Four charged spinless bosons on a sphere around a monopole

Four charged spinless bosons move on a continuous sphere of radius R = 0.2 bohr, pierced evenly by three flux quanta (all Landau levels, no Zeeman term). In units of R and ħ²/mR², and with kinetic momenta π, H = Σ½πᵢ² + ΣV over six pairs, with V = 0.2/r along the chord r. E is the lowest level with L = 2.

Bounds are rounded outwards (lower ones down, upper ones up). Gaps come from the printed numbers.

Shells l = 3/2, 5/2, 7/2, 9/2, … have energies 0.75, 3.25, 6.75, 11.25, … This symmetry first occurs in the configuration (3/2)⁴, and has 1, 3, 5, 3, 3, 8, 2, … multiplets at kinetic energies 3, 5.5, 8, 9, 10.5, 11.5, 13, … So r ≤ 2 gives E ≥ 3 + 6 × 0.1 = 3.6.

In Legendre polynomials 1/r = ΣPₖ and r = 4/3 − (4/5)P₁ − (4/21)P₂ − (4/45)P₃ − … By exchange symmetry and angular momentum J, that state and the first of some other symmetries have these numbers of pairs.
pair | J | ⟨1/r⟩ = ⟨P₀⟩ + ⟨P₁⟩ + … | ⟨r⟩ | L = 2 | L = 3 | L = 0 | L = 4
(3/2)², symmetric | 1 | 1 − 11/25 + 1/25 + 3/175 = 108/175 | 176/105 | 18/5 | 3 | 21/5 | 11/5
(3/2)², symmetric | 3 | 1 + 9/25 + 1/25 + 1/1225 = 1716/1225 | 2288/2205 | 12/5 | 3 | 9/5 | 19/5
For L = 2, first order is 3 + 0.2 × (2.2217 + 3.3620), so E ≤ 4.117. Bazley's V ≥ Π(ΠV⁻¹Π)⁻¹Π, with Π projecting on this configuration, puts 1/⟨r⟩ for ⟨1/r⟩, giving 3 + 0.2 × (2.1477 + 2.3129) ≈ 3.892. The untouched levels start at 5.5, so E ≥ 3.892.

Projecting V + c on all products under a kinetic cut leaves the others above cut − 6c. For example 1/(V + 3.8) ≈ 0.251 − 0.0109P₁ − 0.00974P₂ − 0.00884P₃ − … Against Rayleigh–Ritz there, relative to the Coulomb shift 1.10:
cut | multiplets | c | lower | upper | gap | time
8 | 4 | 0.6 | 4.020 | 4.112 | 8.4% | 20 ms
11.5 | 15 | 1.2 | 4.049 | 4.106 | 5.2% | 50 ms
16 | 41 | 1.9 | 4.064 | 4.102 | 3.5% | 0.15 s
21 | 86 | 2.8 | 4.072 | 4.101 | 2.6% | 0.35 s
27.5 | 176 | 3.8 | 4.077 | 4.101 | 2.2% | 1.7 s
At the last cut c = 0 would give 4.040. Altogether 4.077 ≤ E ≤ 4.101. In the trial state's main configurations, the projected (and trial) state has weight 0.997 (0.996) in (3/2)⁴ and 0.002 (0.002) in (3/2)³(5/2), and its pairs average P₁ ≈ −0.131 (−0.132), P₂ ≈ 0.034 (0.033) and P₃ ≈ 0.005 (0.005).

The same method encloses those other symmetries' lowest levels.
symmetry | first in | first order | lowest level | against E
L = 3 | (3/2)⁴ | 3 + 0.2 × (1.8514 + 4.2024) ≈ 4.211 | [4.146, 4.177] | 0.045 to 0.100 above
L = 0 | (3/2)⁴ | 3 + 0.2 × (2.5920 + 2.5215) ≈ 4.023 | [3.985, 4.006] | 0.071 to 0.116 below
L = 4 | (3/2)⁴ | 3 + 0.2 × (1.3577 + 5.3231) ≈ 4.336 | [4.259, 4.297] | 0.158 to 0.220 above